Bound states of a waveguide link with two leads

· · ← A · · ·
· · · B · · C
· · D E F G H
· I J · K L ·
← M · · · · ·

The lettered columns are 1, 2, 2, 1, 1 and 1 wide, and the rows, from the top, 2, 2, 2, 2 and 1 high. Each arrow continues its row or column to infinity. With hard walls, bound the eigenvalues λₙ of −∇² below the continuum.

Bounds are rounded outwards (lower ones down, upper ones up). Gaps and binding energies come from the printed numbers.

The leads are 1 and 2 wide, so the continuum's edge is π²/4 = 2.467401. Hersch's method gives each shared border its own number p, and adds p∫ψ² over that border to the energy on one side and −p∫ψ² on the other, which changes nothing in total. Each piece then separates into intervals with these Robin coefficients at their ends (∞ at walls), and λ₁ is at least the lowest piece's level. The table gives each interval's two coefficients and its ground state, with rounded constants and coordinates measured within the piece, and adds up the exact levels, each rounded down.

piece | x ends: ground state | y ends: ground state | level ≥
A | (1, ∞): sin(1.14(2−x)) | (−0.4, ∞): sin(0.380(2−y)) | 1.309 + 0.144 = 1.453
B | (∞, ∞): sin(πx/2) | (−1, 0.4): cosh(1.02(2−y) + 0.42) | 2.467 − 1.031 = 1.436
C | (∞, ∞): sin(πx) | (−2.9, ∞): sinh(2.90(2−y)) | 9.869 − 8.410 = 1.459
D | (∞, −0.1): sin(0.716x) | (0.4, ∞): sin(0.979(2−y)) | 0.512 + 0.959 = 1.471
E | (0.1, 0.2): cos(0.375x − 0.26) | (∞, 1): sin(1.14y) | 0.140 + 1.309 = 1.449
F | (−0.2, 0.3): sin(0.197(1−x) + 0.58) | (1.2, ∞): sin(1.18(2−y)) | 0.038 + 1.396 = 1.434
G | (−0.3, 1.1): sin(0.608(1−x) + 0.50) | (0.8, ∞): sin(1.10(2−y)) | 0.369 + 1.209 = 1.578
H | (−1.1, ∞): sinh(0.553(1−x)) | (∞, 2.9): sin(1.35y) | −0.307 + 1.829 = 1.522
I | (∞, −1): x | (2.1, ∞): sin(1.29(2−y)) | 1.675
J | (1, ∞): sin(1.14(2−x)) | (∞, −0.4): sin(0.380y) | 1.309 + 0.144 = 1.453
K | (∞, 0.2): sin(1.69x) | (∞, −1.2): sinh(1.18y) | 2.851 − 1.390 = 1.461
L | (−0.2, ∞): sin(1.43(1−x)) | (∞, −0.8): sinh(0.713y) | 2.050 − 0.508 = 1.542
M | (2.9, ∞): sin(2.44(1−x)) | (∞, −2.1): sinh(2.03y) | 5.962 − 4.116 = 1.846

The lead at M, with p = −2.9, has π² − 2.9² ≥ 1.459 and the lead at A, with p = −1, has π²/4 − 1² ≥ 1.467. So λ₁ ≥ 1.434.

Cutting off a lead 1.5 widths down with a Robin wall of coefficient κ leaves a tail that costs at least its threshold minus κ². So λₙ is at least the smaller of that and the cut region's n-th level, which finite elements bound by Lehmann–Goerisch. The same functions, with tails that decay at the rate κ, give upper bounds. Binding is the edge minus the upper bound.

n | widest lead's κ | lower | upper | binding/edge | gap/binding
1 | 0.8244 | 1.78745 | 1.78752 | 27.6% | 0.010%
2 | 0.5125 | 2.20456 | 2.20465 | 10.6% | 0.034%
3 | 0.3907 | 2.31459 | 2.31467 | 6.19% | 0.052%

Neumann cuts at the arrows' tails (Robin ones in narrower leads) leave level 4 at or above 2.623, so exactly three levels lie below the edge. The maps give the trial probabilities in percent (uncertified), with the sign of ψ, or ± where both signs matter.

n = 1, with under 1% in the leads:
 ·  ·  1  ·  ·  ·
 ·  ·  9  ·  · <1
 · 12 44 17  9  1
<1  3  ·  2  2  ·
<1  ·  ·  ·  ·  ·

n = 2, with under 1% in the leads:
  ·   ·  +1   ·   ·   ·
  ·   ·  +1   ·   ·  <1
  · +24  ±6 −16 −18  −3
 +2 +20   ·  −4  −5   ·
 <1   ·   ·   ·   ·   ·

n = 3, with 29% in the leads:
  ·   · +43   ·   ·   ·
  ·   · +16   ·   ·  <1
  ·  −4  ±1  <1  −1  <1
 −1  −5   ·  <1  <1   ·
 <1   ·   ·   ·   ·   ·